A renormalized lower bound for a spin-½ chain with XZX, ZZ and Z terms

Each site n ∈ ℤ has a spin ½, with Pauli matrices Xₙ, Yₙ, Zₙ, and

H = Σₙ [−XₙZₙ₊₁Xₙ₊₂ − 0.5 ZₙZₙ₊₁ + 0.25 Zₙ].

Bound the ground-state energy per site, e, by consistent marginals that a matrix-product tensor compresses.

Bounds are rounded outwards (lower ones down, upper ones up). Gaps come from the printed numbers.

Take the matrix-product state with A(↑) = [[2, 0], [0, −2]] and A(↓) = [[2, −2], [2, 2]]. On the entries 11, 12, 22 of a symmetric M, its transfer map M → ΣAMAᵀ is [[8, −8, 4], [4, −4, −4], [4, 8, 8]], with leading eigenvalue 12. Contracting with the fixed point [[0.500, 0], [0, 0.500]] (shown rounded) on both sides gives ⟨XₙZₙ₊₁Xₙ₊₂⟩ = 0.8889, ⟨ZₙZₙ₊₁⟩ = 0.1111 and ⟨Zₙ⟩ = −0.3333, so e ≤ −1.0277. Bond dimension χ = 48 gives e ≤ −1.06390. The best product state found has −0.82031, which puts the correlation energy at about 0.24359. Gaps to −1.06390, in brackets below, are fractions of that.

Minimizing the energy over density matrices of a window whose left and right marginals agree gives e ≥ −1.185 on 3 sites (50%), −1.185 on 4 (50%), −1.101 on 5 (15%), −1.101 on 6 (15%), −1.079 on 7 (6.2%) and −1.079 on 8 (6.2%), the last in 16 s.

Beyond six sites, keep only ω = (1⊗W⊗1)ρ(1⊗W⊗1)ᵀ, of side 4χ², where W sends the inner spins to the product of their matrices: ↑↑ → [[4, 0], [0, 4]], ↑↓ → [[4, −4], [−4, −4]], ↓↑ → [[4, 4], [4, −4]], ↓↓ → [[0, −8], [8, 0]], and so on. If R and L multiply in one more spin's matrix on the right and on the left, the next length's ω′ ⪰ 0 has tr_right ω′ = (1⊗R)ω(1⊗R)ᵀ and tr_left ω′ = (L⊗1)ω(L⊗1)ᵀ. The state is also averaged over the rotation by π about z, which the six-site ρ must respect. The true state meets all these conditions whatever the tensor, so each entry below is a lower bound on e. A column ends when it stalls, closes the gap or grows costly.

sites | side of ρ | the tensor above | a χ = 3 tensor with energy −1.048 | a χ = 4 tensor with energy −1.06295
8 | 256 | −1.079 (6.2%), 0.1 s | −1.079 (6.2%), 0.3 s | −1.079 (6.2%), 2 s
12 | 4096 | −1.0709 (2.9%), 0.2 s | −1.0678 (1.6%), 1 s | −1.0672 (1.4%), 10 s
16 | 65536 | −1.0702 (2.6%), 0.3 s | −1.0665 (1.1%), 2 s | −1.0650 (0.45%), 18 s
24 | 2²⁴ | −1.0701 (2.5%), 0.6 s | −1.0664 (1.0%), 4 s | −1.06446 (0.23%), 34 s
32 | 2³² | not run | −1.0664 (1.0%), 5 s | not run

Compression leaves a gap of 0.00056 at best in this table, 27 times smaller than the 0.01510 of eight full sites. A random χ = 2 tensor gives −1.096 (13%) on 12 sites. Altogether −1.06446 ≤ e ≤ −1.06390. The lower bound comes from the table's entry for 24 sites and χ = 4, and the upper from the state with χ = 48, by separate certificates that are not printed.

uncertified mean | optimum on 24 sites, χ = 4 | a trial state of large χ
XₙZₙ₊₁Xₙ₊₂ | 0.8940 | 0.8988
ZₙZₙ₊₁ | 0.2062 | 0.1995
Zₙ | −0.2694 | −0.2616